Order of two Bloch levels at X in a tetragonal lattice with space group P4cc

A particle in the infinite continuum has H = −∇² + V, with

V = 0.2 C₁ − 0.3 C₂ − 0.2 C₃
C₁ = cos x + cos y
C₂ = sin 2z
C₃ = sin 2x sin y cos z − sin x sin 2y cos z

The coordinates are the phases bᵢ·r of the cell's reciprocal basis, so ∇² = ∂x² + ∂y² + 0.75∂z², with energies in units of ħ²b₁²/2m. Reciprocal vectors G = (h, j, l) have integer entries, and |G|² = h² + j² + 0.75l².

At Bloch vector k = (1/2, 0, 0), sector A is odd under (x, y, z) → (−x, y, z + π) and (−x, −y, z). Sector B is even under (−x, y, z + π) and (x, −y, z + π). Bound their lowest levels, E_A and E_B, and Δ = E_B − E_A.

Bounds and percentage ranges are rounded outwards (lower limits down, upper ones up). Percentages and bounds on Δ come from the printed numbers.

Term by term V ≥ −(0.2×2 + 0.3×1 + 0.2×2) = −1.1, and subdividing the cell proves V ≥ v = −0.701.

Sector A has symmetrized waves of kinetic energy 0.25, 1.25, 2, …, of which 15 are needed.

function | kinetic energy t | mean square
f₁ = sin(x/2) | 0.25 | 1/2
f₂ = sin(x/2) cos y | 1.25 | 1/4
f₃ = cos(x/2) sin y cos z | 2 | 1/8
f₄ = sin(3x/2) | 2.25 | 1/2
f₅ = sin(3x/2) cos y | 3.25 | 1/4
f₆ = sin(x/2) sin 2z | 3.25 | 1/4
f₇ = cos(3x/2) sin y cos z | 4 | 1/8
f₈ = sin(x/2) cos 2y | 4.25 | 1/4
f₉ = sin(x/2) cos y sin 2z | 4.25 | 1/8
f₁₀ = cos(x/2) sin 2y cos z | 5 | 1/8
f₁₁ = cos(3x/2) sin 2y cos z | 7 | 1/8
f₁₂ = cos(5x/2) sin y cos z | 8 | 1/8
f₁₃ = cos(x/2) sin 3y cos z | 10 | 1/8
f₁₄ = cos(5x/2) sin 2y cos z | 11 | 1/8
f₁₅ = cos(3x/2) sin 3y cos z | 12 | 1/8

C₁f₁ = −(1/2) f₁ + f₂ + (1/2) f₄
C₂f₁ = f₆
C₃f₁ = (1/2) f₇ − (1/2) f₁₀ + (1/2) f₁₁ − (1/2) f₁₂
Vf₁ = −0.1 f₁ + 0.2 f₂ + 0.1 f₄ − 0.3 f₆ − 0.1 f₇ + 0.1 f₁₀ − 0.1 f₁₁ + 0.1 f₁₂
C₁f₂ = (1/2) f₁ − (1/2) f₂ + (1/2) f₅ + (1/2) f₈
C₂f₂ = f₉
C₃f₂ = −(1/4) f₃ + (1/4) f₇ + (1/4) f₁₁ − (1/4) f₁₃ − (1/4) f₁₄ + (1/4) f₁₅
Vf₂ = 0.1 f₁ − 0.1 f₂ + 0.05 f₃ + 0.1 f₅ − 0.05 f₇ + 0.1 f₈ − 0.3 f₉ − 0.05 f₁₁ + 0.05 f₁₃ + 0.05 f₁₄ − 0.05 f₁₅

So f₁ has energy θ = 0.25 − 0.1 = 0.15, and squared couplings (after normalization) w₂ = 0.2²/2 = 0.02, w₄ = 0.1² = 0.01, w₆ = 0.3²/2 = 0.045, w₇ = 0.1²/4 = 0.0025, w₁₀ = 0.1²/4 = 0.0025, w₁₁ = 0.1²/4 = 0.0025 and w₁₂ = 0.1²/4 = 0.0025. Orthogonal to f₁ and f₂, H ≥ t + v ≥ 2 − 0.701 = 1.299. So E = 0.1032 is a lower bound if the Schur complement of H − E on f₁ and f₂ is nonnegative. Each other function lowers that by at most the product of its couplings over t + v − E, which leaves 1/2 × [[a, b], [b, c]], with
a = 0.0468 − 0.01/1.4458 − 0.045/2.4458 − 0.0025/3.1958 − 0.0025/4.1958 − 0.0025/6.1958 − 0.0025/7.1958 ≥ 0.01935
c = 0.5234 − 0.000625/1.1958 − 0.005/2.4458 − 0.000625/3.1958 − 0.0275/3.4458 − 0.000625/6.1958 − 0.000625/9.1958 − 0.000625/10.1958 − 0.000625/11.1958 ≥ 0.51237
|b| = |0.1 − 0.00125/3.1958 − 0.00125/6.1958| ≤ 0.09941
As a > 0 and ac ≥ b², E_A ≥ 0.1032. From above, f₁ + u f₂ has energy (0.15 + 0.2 u + 0.575 u²)/(1 + 0.5 u²), and u = −0.2 gives E_A ≤ 0.1304.

Sector B starts at t = 0.25, 1.25, 2, …, of which 15 are needed.

function | t | mean square
g₁ = cos(x/2) | 0.25 | 1/2
g₂ = cos(x/2) cos y | 1.25 | 1/4
g₃ = sin(x/2) sin y cos z | 2 | 1/8
g₄ = cos(3x/2) | 2.25 | 1/2
g₅ = cos(3x/2) cos y | 3.25 | 1/4
g₆ = cos(x/2) sin 2z | 3.25 | 1/4
g₇ = sin(3x/2) sin y cos z | 4 | 1/8
g₈ = cos(x/2) cos 2y | 4.25 | 1/4
g₉ = cos(x/2) cos y sin 2z | 4.25 | 1/8
g₁₀ = sin(x/2) sin 2y cos z | 5 | 1/8
g₁₁ = sin(3x/2) sin 2y cos z | 7 | 1/8
g₁₂ = sin(5x/2) sin y cos z | 8 | 1/8
g₁₃ = sin(x/2) sin 3y cos z | 10 | 1/8
g₁₄ = sin(5x/2) sin 2y cos z | 11 | 1/8
g₁₅ = sin(3x/2) sin 3y cos z | 12 | 1/8

C₁g₁ = (1/2) g₁ + g₂ + (1/2) g₄
C₂g₁ = g₆
C₃g₁ = (1/2) g₇ − (1/2) g₁₀ − (1/2) g₁₁ + (1/2) g₁₂
Vg₁ = 0.1 g₁ + 0.2 g₂ + 0.1 g₄ − 0.3 g₆ − 0.1 g₇ + 0.1 g₁₀ + 0.1 g₁₁ − 0.1 g₁₂
C₁g₂ = (1/2) g₁ + (1/2) g₂ + (1/2) g₅ + (1/2) g₈
C₂g₂ = g₉
C₃g₂ = −(1/4) g₃ − (1/4) g₇ + (1/4) g₁₁ − (1/4) g₁₃ + (1/4) g₁₄ − (1/4) g₁₅
Vg₂ = 0.1 g₁ + 0.1 g₂ + 0.05 g₃ + 0.1 g₅ + 0.05 g₇ + 0.1 g₈ − 0.3 g₉ − 0.05 g₁₁ + 0.05 g₁₃ − 0.05 g₁₄ + 0.05 g₁₅

Here θ = 0.25 + 0.1 = 0.35, and w₂ = 0.2²/2 = 0.02, w₄ = 0.1² = 0.01, w₆ = 0.3²/2 = 0.045, w₇ = 0.1²/4 = 0.0025, w₁₀ = 0.1²/4 = 0.0025, w₁₁ = 0.1²/4 = 0.0025 and w₁₂ = 0.1²/4 = 0.0025. Keeping g₁ and g₂, with E = 0.3 below 2 − 0.701:
a = 0.05 − 0.01/1.249 − 0.045/2.249 − 0.0025/2.999 − 0.0025/3.999 − 0.0025/5.999 − 0.0025/6.999 ≥ 0.01975
c = 0.525 − 0.000625/0.999 − 0.005/2.249 − 0.000625/2.999 − 0.0275/3.249 − 0.000625/5.999 − 0.000625/8.999 − 0.000625/9.999 − 0.000625/10.999 ≥ 0.51318
|b| = |0.1 + 0.00125/2.999 + 0.00125/5.999| ≤ 0.10063
As a > 0 and ac ≥ b², E_B ≥ 0.3. From above, g₁ + u g₂ has energy (0.35 + 0.2 u + 0.675 u²)/(1 + 0.5 u²), and u = −0.2 gives E_B ≤ 0.3304.

So far 0.1696 ≤ Δ ≤ 0.2272, which already puts A lower. Now let P project on a sector's n functions of least kinetic energy, listed above or not. Ritz's upper bound ignores the rest. Schur's lower bound keeps the couplings to them, but lowers V to −0.701 among them. Aronszajn's lowers W = V + 0.701 ≥ 0 to WP(PWP)⁻¹PW, and also bounds the second level, which Temple's inequality needs.

sector | n | Ritz (upper) | Schur | Aronszajn | Temple | (upper − best lower)/splitting | time
A | 1 | 0.150 | 0.080 | 0.086 | −0.033 | 32% | 4 ms
A | 4 | 0.131 | 0.103 | 0.104 | 0.066 | 14% | 5 ms
A | 10 | 0.1107 | 0.1088 | 0.1089 | 0.1021 | 0.90% | 6 ms
A | 23 | 0.10942 | 0.10904 | 0.10904 | 0.10675 | 0.19% | 10 ms
A | 54 | 0.1090778 | 0.1090749 | 0.1090749 | 0.1090421 | 0.0015% | 16 ms
B | 1 | 0.350 | 0.252 | 0.261 | 0.047 | 45% | 4 ms
B | 4 | 0.331 | 0.300 | 0.301 | 0.264 | 15% | 4 ms
B | 10 | 0.3099 | 0.3077 | 0.3077 | 0.2998 | 1.1% | 5 ms
B | 23 | 0.30833 | 0.30797 | 0.30797 | 0.30588 | 0.18% | 8 ms
B | 54 | 0.3080097 | 0.3080061 | 0.3080061 | 0.3079667 | 0.0018% | 18 ms

Hence 0.1989283 ≤ Δ ≤ 0.1989348, and A is lower. Among all the levels at this k (uncertified), E_A is band 1 and E_B is band 2.

First-order perturbation theory gives Δ = 0.2. Second order gives 0.15 − 0.02/1 − 0.01/2 − 0.045/3 − 0.0025/3.75 − 0.0025/4.75 − 0.0025/6.75 − 0.0025/7.75 ≈ 0.108114 for A, which is provably too low, by about 0.48% of |Δ|. For B it gives 0.35 − 0.02/1 − 0.01/2 − 0.045/3 − 0.0025/3.75 − 0.0025/4.75 − 0.0025/6.75 − 0.0025/7.75 ≈ 0.308114, which is provably too high, by 0.052% to 0.055% of |Δ|.

Against E_A ≈ 0.109075 (from a more precise calculation), at n = 10 the Ritz value, 0.110618, is 0.001543 too high and the Schur bound, 0.108863, is 0.000212 too low. The omitted part of the state has mean kinetic energy 5.5 and mean potential −0.08 (uncertified), where the bound assumes −0.701. Giving every omitted function the least of their kinetic energies, 4.25, makes the Schur bound 0.108059, which multiplies its error by 4.8. Using the floor −1.1 instead makes the Schur bound 0.108694, which multiplies its error by 1.8.